Frustrating spins 3/2 and 5/2 on a triangular prism

Sites 1, 2, 4, 5 have spin s = 3/2; sites 3, 6 have spin s = 5/2. H = Σ J Sᵢ·Sⱼ over 9 bonds:
J = 1 on 1–3, 2–3, 4–6, 5–6
J = −1 on 3–6
J = x on 1–2, 1–4, 2–5, 4–5
As x rises from 0, bound the first point x* at which the ground state's total spin changes.

Bounds are rounded outwards (lower ones down, upper ones up), and the intercepts and slopes of the states' lines are rounded up. Percentages come from the printed bounds.

Write H = A + xB. For x ≤ 0, Lieb–Mattis applies to the sublattices {1,2,4,5} and {3,6}, of spins 4×3/2 = 6 and 2×5/2 = 5, so S = 1. Let E be the lowest energy with S = 1, and F that of the other 11 sectors. Certified diagonalization (<0.1 s) gives, at x = 0:
S | multiplets | energy ≥ | slope ⟨B⟩ ≤
0 | 43 | −23.047 | 5.474
1 | 119 | −24.662 | 8.694
2 | 171 | −23.592 | 8.723
3 | 191 | −21.998 | 8.755
4 | 180 | −19.889 | 8.787
The 7 sectors left out have energy ≥ −17.271.

Split B into solvable pieces, with S(…) summing spins:
  S(1,5)·S(2,4) ≥ −3×(3 + 1) = −12
So B ≥ −12. By Weyl, F ≥ −23.592 − 12x while E's state at x = 0 gives E ≤ −24.661 + 8.694x, so x* ≥ 1.069/20.694 ≥ 0.0516.

E and F are concave, so they lie above their chords and below their states' lines ⟨A⟩ + x⟨B⟩. The spin holds while one of E's lines is under F's chords, and has changed once one of F's lines is under E's chords. A coarse scan first finds the spin changed at x = 0.5, so start there.
x = 0.5: E ≥ −20.353 with line −24.599 + 8.494x, and F ≥ −20.634 (S = 0) with line −22.017 + 2.767x.
  −24.599 + 8.494x minus F's chord is −1.007 at 0 and 0.282 at 0.5, so x* ≥ 0.5×1.007/1.289 ≥ 0.390.
  −22.017 + 2.767x minus E's chord is 2.645 at 0 and −0.2805 at 0.5, so x* ≤ 0.5×2.645/2.9255 ≤ 0.453.
x = 0.42: E ≥ −21.035 with line −24.629 + 8.56x, and F ≥ −20.856 (S = 0) with line −22.021 + 2.778x.
  [0, 0.42] is safe: at worst, at 0.42, −21.033 < −20.856.
  −24.629 + 8.56x minus F's chord is −0.1778 at 0.42 and 0.285 at 0.5, so x* ≥ 0.42 + 0.08×0.1778/0.4628 ≥ 0.4507.
  −22.017 + 2.767x minus E's chord is 0.18014 at 0.42 and −0.2805 at 0.5, so x* ≤ 0.42 + 0.08×0.18014/0.46064 ≤ 0.4513.

So 0.4507 ≤ x* ≤ 0.4513. The width is 0.13% of the lower end, and Weyl's bound reached 11% of that end. To first order in x, S = 0 would cross at (−23.047 + 24.662)/(8.694 − 5.474) ≈ 0.502. Classical spins start to cant near 0.417. Further diagonalization finds a ground state with S = 0 at x = 0.453 and 0.5; S = 2 at x = 1; S = 3 at x = 1.5; S = 4 at x = 2 and 3; S = 5 at x = 5 and 10.